Sums of squares for the gap of a qutrit chain with a matrix-product ground state

On an infinite chain with the states |0⟩, |1⟩, |2⟩, Ω has amplitudes ⋯A(s₁)A(s₂)⋯, where
A(0) = [[1,2], [−2,1]]
A(1) = [[1,1], [1,2]]
A(2) = [[1,2], [−1,−1]]
In H = Σhᵢ, each h projects 2 adjacent sites on the kernel of their density matrix in Ω. Bound the bulk gap Δ.

All bounds are rounded outwards (lower ones down, upper ones up). The percentage width comes from the printed bounds, as does the percentage after “at least”, which is rounded down.

The entries of A(s₁)A(s₂) give the 2-site states that occur in Ω:
(1,1): −3|00⟩ + 3|01⟩ − |02⟩ − |10⟩ + 2|11⟩ − 3|20⟩ + 3|21⟩ − |22⟩
(1,2): 4|00⟩ + 5|01⟩ + 3|10⟩ + 3|11⟩ + |12⟩ + 4|20⟩ + 5|21⟩
(2,1): −4|00⟩ − |01⟩ − 3|02⟩ − 3|10⟩ + 3|11⟩ − |12⟩ + |20⟩ − 2|21⟩
(2,2): −3|00⟩ − 5|02⟩ + 4|10⟩ + 5|11⟩ − 3|20⟩ − 3|21⟩ − |22⟩
They span 4 of 9 dimensions. Products of length 2 span all 2×2 matrices and 3 sites have exactly 4 zero-energy states. So on any longer stretch those differ only by their end indices, and Ω is the infinite chain's only one. The range of h is the orthogonal complement, spanned by these vectors:
2|00⟩ − |01⟩ − 2|02⟩ − |10⟩ − |12⟩ − |20⟩ + |21⟩
|00⟩ − |01⟩ + |02⟩ − |10⟩ + 2|11⟩ + 2|12⟩ − |20⟩ + |22⟩
|00⟩ − 2|02⟩ − |10⟩ − |11⟩ + 2|12⟩ − 2|22⟩
|00⟩ + 2|01⟩ + |02⟩ − |10⟩ + |11⟩ − |20⟩ − 2|21⟩ + 2|22⟩
3|02⟩ + 2|11⟩ − |12⟩ − |21⟩ − 2|22⟩

The transfer map E(X) = ΣA(s)XA(s)ᵀ is [[3,5,5,9], [−2,2,−5,2], [−2,−5,2,2], [6,1,1,6]] on X₁₁,X₁₂,X₂₁,X₂₂. From (x − 7)(x − 12)(x² + 6x + 25) = 0 its top eigenvalue is λ = 12, with left eigenvector L = [[86,39], [39,155]] and right R = diag(1, 1). The next in modulus is 7, so the correlation length is 1.86.

One site has density matrix [[1205,414,468], [414,1181,−90], [468,−90,506]]/2892. A single mode Σₓe^(ikx)(Oₓ − ⟨O⟩)Ω is orthogonal to Ω, so Δ is at most its energy f/S, where f and S are the Fourier sums over all x of ⟨O₀†HOₓ⟩ and of the connected Cₓ = ⟨O₀†Oₓ⟩. Cₓ and S come from unrounded values:
O | ⟨O⟩ | C₀, C₁, C₂ | f | k | S | Δ ≤
|0⟩⟨0| | 5/12 | 35/144, 0, 0 | 0.2568 + 0.03643 cos k | π | 35/144 | 0.907
|0⟩⟨1| | 69/482 | 0.388, 0.0361, 0.0489 | 0.2385 − 0.03762 cos k | 0 | 0.7064 | 0.285
|0⟩⟨2| | 39/241 | 0.149, 0.0214, 0.000382 | 0.1512 + 0.02194 cos k | 0 | 0.2184 | 0.793
|1⟩⟨0| | 69/482 | 0.396, 0.0361, 0.0489 | 0.3356 + 0.01025 cos k | 0 | 0.7147 | 0.484
|1⟩⟨1| | 0.408 | 0.242, 0.0645, −0.0128 | 0.24044 + 0.15978 cos k | π | 0.10797 | 0.748
|1⟩⟨2| | −15/482 | 0.174, 0.0136, 0.0187 | 0.130 − 0.0125 cos k | 0 | 0.277 | 0.425
|2⟩⟨0| | 39/241 | 0.390, 0.0214, 0.000382 | 0.530 + 0.0726 cos k | 2π/3 | 0.380 | 1.30
|2⟩⟨1| | −15/482 | 0.407, 0.0136, 0.0187 | 0.4936 − 0.01275 cos k | 0 | 0.5103 | 0.943
|2⟩⟨2| | 0.175 | 0.144, −0.0237, 0.00324 | 0.1756 − 0.006432 cos k | π | 0.1891 | 0.963
Optimizing a plane wave of one tensor B that replaces the A's on 1, 2, 3, 4, 5 sites (8, 24, 72, 216, 648 parameters, 2 s) gives Δ ≤ 0.0741, 0.0714, 0.0712, 0.0711, 0.0711 at k = 0.

Lower bounds. Let εₘ be the least nonzero level of m consecutive terms with open ends. Terms more than 1 apart commute, so their products are ≥ 0, and ‖h‖ ≤ 1. Squaring the block and adding its translates, as Knabe did, then gives Δ ≥ (mεₘ − 1)/(m − 1), which no length below makes positive. More flexibly, a semidefinite program makes Σᵢⱼhᵢhⱼ/(m − |i − j|) − γΣhᵢ/m + Y⊗1 − 1⊗Y ≥ 0 on the block, where Y acts on the excited states of m − 1 terms, within each class of strings that they connect. Over all translates Y cancels and only distant products are missing, so H² ≥ γH and Δ ≥ γ.
m | largest matrix | εₘ ≥ | unknowns in Y | γ | seconds
2 | 27 | 0.2113 | 15 | fails (≈ −0.13) | <0.01
3 | 81 | 0.1547 | 276 | 0.0589 | 0.09
4 | 243 | 0.1378 | 3003 | 0.0685 | 9

What mattered at m = 3. Each version of that inequality is limited by a worst block state (uncertified), whose products at distance 0, 1, … add up to about the best γ, in units of its energy. With Y = 0 it has 28, 51, 21% of its energy on successive terms, whereas Y forces equal shares.
version | products by distance | γ
Y = 0 | 1.000, −1.273, 0.021 | none
no products beyond distance 1 | 1.000, −1.022 | none
full | 1.0000, −0.9653, 0.0243 | 0.0589

So 0.0685 ≤ Δ ≤ 0.0711, a width of 3.7% of the upper bound. The level ε₄ exceeds Δ by at least 93%. A ring of 9 sites has gap 0.0713 (uncertified), but these bounds are for the infinite chain.